Spin conditions in density-matrix bounds: sulfine (H₂CSO) with S–O at 1.8 Å, (8e, 7o)

The model geometry is planar Cs, with these bond lengths in Å: C–S 1.62; S–O 1.49; C–H1 1.09; C–H2 1.09. Angles: O–S–C 115°, H1–C–S 117°, H2–C–S 123°. Dihedral: H1–C–S–O 180°. From there S–O is set to 1.8 Å, the pieces moving rigidly. H is the Coulomb Hamiltonian of 8 electrons in the 7 natural orbitals of a CASSCF/def2-SVP solution, averaged equally over ³A′ and ¹A′, with 12 inner orbitals (11 a′, 1 a″) kept full. This finite model is defined by its integrals in double precision, and its lower bounds say nothing about the continuum.

Orbitals (Cs labels; main atomic weights):
1 (a′): σ(C–S); S 3p 51%, C 2p 34%
2 (a″): π(C–S, S–O); S 3p 71%, C 2p 16%
3 (a′): σ(S–O); O 2p 57%, S 3p 40%
4 (a″): nonbonding π; O 2p 64%, C 2p 35%
5 (a″): π*(C–S, S–O); C 2p 48%, S 3p 28%
6 (a′): σ*(S–O); S 3p 44%, O 2p 38%
7 (a′): σ*(C–S); S 3p 41%, C 2p 26%

The determinant Φ with occupations |2221100⟩ and unpaired spins up lies at −511.0253 hartree. E is H's lowest triplet eigenvalue, in millihartree (mEh) from there, and −E will be called the correlation energy. How much does each way of imposing the spin tighten the lower bound, and can the bounds order the triplet and the singlet of this H?

Energy bounds are rounded outwards (lower ones down, upper ones up). The gaps and percentages that follow come from the printed numbers.

⟨H⟩ is linear in the one- and two-electron density matrices (the moments), so its minimum under conditions that every state obeys is a lower bound, here certified in interval arithmetic. The minimizing moments are called the optimum. With annihilators a, occupations n = a†a and their total N, ⟨B†B⟩ ≥ 0 for any linear combination B of monomials aa (D), a†a† (Q) or a†a (G). For aaa (T1) or a†aa (T2), the three-electron terms cancel in ⟨B†B + BB†⟩ ≥ 0. T2′ is ⟨B†B + CC†⟩ ≥ 0, where C is of type a†aa and B adds single annihilators to it.

Full CI (288 ³A′ functions) gives a state Ψ with the leading weights |2221100⟩ 0.930, |2201120⟩ 0.026, |2112110⟩ 0.0096, |2211110⟩ 0.0090, |2111210⟩ 0.0052, |0221102⟩ 0.0051 and occupations 1.981, 1.975, 1.918, 1.013, 1.010, 0.084, 0.018. Ψ proves E ≤ −75.383 and is numerically exact, so a lower bound's gap to that is its own slack. The lowest singlet (¹A′, led by |2222000⟩ 0.831, |2220200⟩ 0.076) is at most −134.349, the lowest quintet (⁵A″, led by |2121110⟩ 0.953, |2111120⟩ 0.034) is at most 179.5 and the lowest septet (⁷A″, led by |2111111⟩ 0.962, |1121111⟩ 0.026) is at most 756.8.

With only ⟨X(N − 8)⟩ = 0, for X = 1 or a†a, every spin is admitted, so the singlet caps the bound at −134.349. ⟨X(S_z − 1)⟩ = 0 admits every S ≥ 1. ⟨S²⟩ = 2 on spin-averaged moments admits mixtures, such as 2/3 singlet and 1/3 quintet (2/3×0 + 1/3×6 = 2). Those trial states give 2/3×(−134.349) + 1/3×179.5 ≈ −29.7, which is above E, so this mixture does no harm. One can also fix ⟨S²⟩ together with any S_z of the triplet. In the top component, S_z = 1, which is Ψ's and has 5 ↑ and 3 ↓ electrons, ⟨S₋S₊⟩ = 2 − 1×2 = 0, so ⟨XS₊⟩ = 0 as well.

Lower bounds on E, with gaps over the correlation energy:
imposed | moments | DQG | DQG+T1 | DQG+T1+T2′ | seconds | ⟨S²⟩ at DQG
no spin | 353 | −148.4 (97%) | −141.0 (87%) | −136.6 (81%) | 0.08/0.2/1.3 | 0.03
S², averaged | 353 | −93.79 (24%) | −80.87 (7.3%) | −77.156 (2.4%) | 0.08/0.2/1.3 | 2.00
S_z = 1 alone | 903 | −80.86 (7.3%) | −76.491 (1.5%) | −75.440 (0.076%) | 0.5/1.0/7.5 | 2.01
S², S_z = 0 | 903 | −93.65 (24%) | −80.41 (6.7%) | −77.019 (2.2%) | 0.5/0.9/8.2 | 2.00
S², S_z = 1, S₊ | 903 | −80.79 (7.2%) | −76.461 (1.4%) | −75.438 (0.073%) | 0.6/1.1/8.0 | 2.00

The top component closes 71% of the averaged DQG gap. In a true triplet, the projection theorem gives that component's n↑, n↓ = n/2 ± 1/2 ⟨s·S⟩ for an orbital with occupation n and spin s. At the DQG optima (uncertified):
orbital | n↑, n↓ in Ψ | top component | averaged n | averaged ⟨s·S⟩ | implied n↑, n↓
1 | 0.991, 0.990 | 0.990, 0.988 | 1.970 | 0.019 | 0.995, 0.976
2 | 0.999, 0.976 | 0.997, 0.970 | 1.962 | 0.008 | 0.985, 0.977
3 | 0.957, 0.961 | 0.954, 0.955 | 1.883 | 0.039 | 0.961, 0.922
4 | 0.998, 0.015 | 0.995, 0.023 | 1.111 | 0.916 | 1.014, 0.098
5 | 0.997, 0.013 | 0.991, 0.014 | 0.902 | 0.931 | 0.917, −0.015
6 | 0.048, 0.036 | 0.061, 0.040 | 0.143 | 0.083 | 0.113, 0.030
7 | 0.010, 0.008 | 0.011, 0.010 | 0.029 | 0.003 | 0.016, 0.013
No triplet has n₄↑ = 1.014 or n₅↓ = −0.015.

With S_z = 1 alone, the DQG optimum breaks ⟨XS₊⟩ = 0 for X = a†₅↓a₅↑.
term of XS₊ | Ψ | that optimum
a†₁↑a†₅↓a₅↑a₁↓ | 0.000 | 0.000
a†₂↑a†₅↓a₅↑a₂↓ | 0.000 | 0.000
a†₃↑a†₅↓a₅↑a₃↓ | −0.001 | 0.001
a†₄↑a†₅↓a₅↑a₄↓ | 0.000 | 0.001
n₅↓ − n₅↑n₅↓ | 0.000 | 0.003
a†₅↓a†₆↑a₆↓a₅↑ | 0.000 | 0.001
a†₅↓a†₇↑a₇↓a₅↑ | 0.000 | 0.000
sum | −0.001 (0 before rounding) | 0.006

Even in the top component, the DQG optimum violates T1, for example on orbitals 1 [σ(C–S)], 2 [π(C–S, S–O)] and 7 [σ*(C–S)]. For B = a₇↑a₂↓a₁↑ (braces are anticommutators), {B†, B} = n₁↑n₂↓n₇↑ + (1−n₁↑)(1−n₂↓)(1−n₇↑) = 1 − n₁↑ − n₂↓ − n₇↑ + n₁↑n₂↓ + n₁↑n₇↑ + n₂↓n₇↑ has the mean 0.001 in Ψ, but −0.003 in that optimum. Alone, this inequality gives E ≥ −80.69, closing 1.8% of the gap.

There too, the DQG optimum violates T2, for example on orbitals 1 [σ(C–S)], 3 [σ(S–O)] and 7 [σ*(C–S)]. For B = a†₃↓a₇↓a₁↓, {B†, B} = n₁↓(1−n₃↓)n₇↓ + (1−n₁↓)n₃↓(1−n₇↓) = n₃↓ − n₁↓n₃↓ + n₁↓n₇↓ − n₃↓n₇↓ has the mean 0.002 in Ψ, but −0.003 in that optimum. Alone, this inequality gives E ≥ −80.75, closing 0.7% of the gap.

With averaged moments, the DQG optimum violates T1, for example on orbitals 3 [σ(S–O)], 4 [nonbonding π] and 6 [σ*(S–O)]. For B = a₆↑a₄↓a₃↑, {B†, B} = n₃↑n₄↓n₆↑ + (1−n₃↑)(1−n₄↓)(1−n₆↑) = 1 − n₃↑ − n₄↓ − n₆↑ + n₃↑n₄↓ + n₃↑n₆↑ + n₄↓n₆↑ has the mean 0.003 in the averaged Ψ, but −0.010 in that optimum.

The singlet is bounded with averaged moments and ⟨S²⟩ = 0. With the top component's bounds and the two trial energies, that encloses its height above the triplet.
conditions | singlet ≥ | at least | at most
DQG | −147.55 | −147.55 − (−75.383) = −72.167 | −134.349 − (−80.79) = −53.559
DQG+T1 | −140.52 | −140.52 − (−75.383) = −65.137 | −134.349 − (−76.461) = −57.888
DQG+T1+T2′ | −136.55 | −136.55 − (−75.383) = −61.167 | −134.349 − (−75.438) = −58.911
DQG proves that the singlet is the lower of the two in these orbitals, and the last rung pins the splitting to a width of 2.256, or 3.8% of the trial energies' difference.